Cutting a C₂₄H₁₆ dication with five hexagons into fragments: lower bounds in the Hubbard model

The neutral parent is C₂₄H₁₆, with the SMILES C=C1C=CC=C2C1=CC1=C3C(=C(C4=CC=CC=C4)C=C1)C=CC=C23. Its 24 carbons, numbered in that order, have one π orbital each, and the 28 bonds are 1–2–…–18, 19–20, 21–22–23–24, 2–7, 6–24, 9–20, 10–24, 11–21, 12–19 and 13–18. The Hamiltonian is H = −t Σ hᵢⱼ + U Σ nᵢ↑nᵢ↓, where hᵢⱼ = Σσ (c†ᵢσ cⱼσ + h.c.) hops along a bond. Here t = 1 and U = 4, so energies are in units of t.

We bound E₀, the lowest energy of this finite lattice model with 22 π electrons, using interacting pieces of at most six atoms.

Bounds are rounded outwards (lower ones down, upper ones up), unless marked “about”. Gaps and percentages come from the printed numbers.

From above, the best determinant found, which breaks spin symmetry with |n↑ − n↓| up to 0.76, gives −14.591 and a matrix-product state of bond dimension 300 gives E₀ ≤ −18.164, with a hopping energy of −27.3. For a lower bound, put xᵢ = nᵢ − 1 and qᵢ = xᵢ²/2. Since Σxᵢ = −2, the on-site terms equal 4Σqᵢ − 4, and any multiple μ(Σxᵢ + 2) can be subtracted. If H is cut into pieces, E₀ is at least the sum of their lowest eigenvalues, each taken over all electron numbers N and spins S (Anderson's bound).

Start with the bonds. Each term is shared equally among those of the 28 pieces that contain it. Here μ = −2.4, which leaves a constant of 0.8. Like pieces share a row.

piece | how many | N, S | energy ≥
−h₁₂ + 4q₁ + (4/3)q₂ + 2.4x₁ + 0.8x₂ | 1 | 1, 1/2 | −1.276
−h₂₃ + (4/3)q₂ + 2q₃ + 0.8x₂ + 1.2x₃ | 10 | 2, 0 | −1.350
−h₂₇ + (4/3)(q₂ + q₇) + 0.8(x₂ + x₇) | 8 | 2, 0 | −1.442
−h₃₄ + 2(q₃ + q₄) + 1.2(x₃ + x₄) | 9 | 2, 0 | −1.237

So E₀ ≥ 0.8 − 1.276 − 10×1.350 − 8×1.442 − 9×1.237 = −36.645. The pieces' ground states disagree: ⟨q₂⟩ is 0.158 in {2, 3} but 0.217 in {1, 2} (the symmetry-averaged trial state has 0.154). Moving a little of a term to the piece where it contributes the higher energy raises the sum.

The next table tunes the shares, then adds a free-electron piece that spans the whole graph (its minimum is −Σ|one-electron levels|), and then lets overlapping pieces trade terms Sᵢ·Sⱼ, xᵢxⱼ and longer hops that cancel in the sum. Each entry has its own tuned μ. A piece that lies inside a larger one is dropped. A linking piece is a bond that those rings miss, with its neighbours if that makes at most six.

pieces | how many | atoms in each | equal | tuned | free piece | trades | gap/hopping energy | seconds
bonds | 28 | 2 | −36.55 | −36.33 | −28.20 | −28.20 | 37% | 6.4
stars (an atom and its neighbours) | 23 | 3–4 | −23.74 | −22.02 | −22.02 | −21.79 | 13% | 13
connected triples | 41 | 3 | −26.36 | −25.23 | −24.21 | −23.49 | 20% | 26
hexagons with linking pieces | 7 | 4–6 | −21.59 | −20.90 | −20.78 | −20.54 | 8.7% | 37
connected sets of four | 70 | 4 | −25.91 | −21.44 | −21.44 | −21.09 | 11% | 180
bonds with all their neighbours | 27 | 4–6 | −23.38 | −20.90 | −20.90 | −20.36 | 8.0% | 130

For the bonds with all their neighbours, the three steps remove 48%, 0% and 10% of the equal shares' gap. Without the free piece, the tuned bonds do worse than simply dropping U, which gives about −32.77.

Here is a whole certificate on the hexagons with linking pieces, with the shares from the column “free piece” rounded. Here μ = −1.25, which leaves a constant of −1.5. A piece's slack is its mean in the trial state less its bound.

piece | copies | N, S | energy ≥ | slack
−h₁₂ − 0.55h₂₃ − 0.6h₂₇ + 4q₁ + 3.05q₂ + 0.5q₃ + 0.6q₇ + 1.25x₁ + 0.85x₂ + 0.15x₃ + 0.2x₇ | 1 | 3, 1/2 | −1.448 | 0.146
−0.45h₂₃ − 0.35(h₂₇ + h₆₇) − h₃₄ − 0.95h₄₅ − 0.75h₅₆ + 0.95q₂ + 3.5q₃ + 4(q₄ + q₅) + 2q₆ + 1.05q₇ + 0.4x₂ + 1.1x₃ + 1.25(x₄ + x₅) + 0.65x₆ + 0.35x₇ | 1 | 6, 0 | −2.458 | 0.274
−0.45(h₆₇ + h₉,₁₀) − 0.5h₆,₂₄ − 0.95h₇₈ − 0.9h₈₉ − 0.35h₁₀,₂₄ + 2(q₆ + q₉) + 2.35q₇ + 4q₈ + 1.15q₁₀ + 1.65q₂₄ + 0.55x₆ + 0.7x₇ + 1.25x₈ + 0.65x₉ + 0.35x₁₀ + 0.5x₂₄ | 1 | 6, 0 | −2.430 | 0.571
−0.45h₉,₁₀ − 0.9h₉,₂₀ − 0.3(h₁₀,₁₁ + h₁₁,₁₂) − 0.5h₁₂,₁₉ − h₁₉,₂₀ + 2q₉ + 1.2q₁₀ + q₁₁ + 0.85q₁₂ + 3.45q₁₉ + 4q₂₀ + 0.6x₉ + 0.4x₁₀ + 0.35x₁₁ + 0.45x₁₂ + 1.05x₁₉ + 1.25x₂₀ | 1 | 5, 1/2 | −2.348 | 0.402
−0.55h₁₀,₁₁ − 0.45h₁₀,₂₄ − 0.9h₁₁,₂₁ − (h₂₁,₂₂ + h₂₂,₂₃) − 0.8h₂₃,₂₄ + 1.65q₁₀ + 2.45q₁₁ + 4(q₂₁ + q₂₂ + q₂₃) + 2.35q₂₄ + 0.5x₁₀ + 0.8x₁₁ + 1.25(x₂₁ + x₂₂ + x₂₃) + 0.7x₂₄ | 1 | 5, 1/2 | −2.966 | 0.342
−0.6h₁₁,₁₂ − h₁₂,₁₃ − 0.5h₁₂,₁₉ − 0.25(h₁₃,₁₄ + h₁₃,₁₈) + 0.55(q₁₁ + q₁₉) + 3.15q₁₂ + 2.3q₁₃ + 0.35(q₁₄ + q₁₈) + 0.1(x₁₁ + x₁₄ + x₁₈) + 0.8x₁₂ + 0.6x₁₃ + 0.2x₁₉ | 1 | 5, 1/2 | −1.771 | 0.392
−0.75(h₁₃,₁₄ + h₁₃,₁₈) − (h₁₄,₁₅ + h₁₅,₁₆ + h₁₆,₁₇ + h₁₇,₁₈) + 1.7q₁₃ + 3.65(q₁₄ + q₁₈) + 4(q₁₅ + q₁₆ + q₁₇) + 0.65x₁₃ + 1.15(x₁₄ + x₁₈) + 1.25(x₁₅ + x₁₆ + x₁₇) | 1 | 6, 0 | −3.514 | 0.092
−0.05(h₂₇ + h₄₅ + h₇₈) − 0.25h₅₆ − 0.2(h₆₇ + h₁₀,₂₄ + h₂₃,₂₄) − 0.5h₆,₂₄ − 0.1(h₈₉ + h₉,₁₀ + h₉,₂₀ + h₁₁,₁₂ + h₁₁,₂₁) − 0.15h₁₀,₁₁ + 0.05(x₆ + x₂₄) | 1 | free | −2.421 | 0.472

So E₀ ≥ −1.5 − 1.448 − 2.458 − 2.430 − 2.348 − 2.966 − 1.771 − 3.514 − 2.421 = −20.856. The slacks add up to 2.691, which is this certificate's gap up to rounding, and 21% of that lies in the piece on {6, 7, 8, 9, 10, 24}. The best entry in the table of all the cuts gives −20.36 ≤ E₀ ≤ −18.164.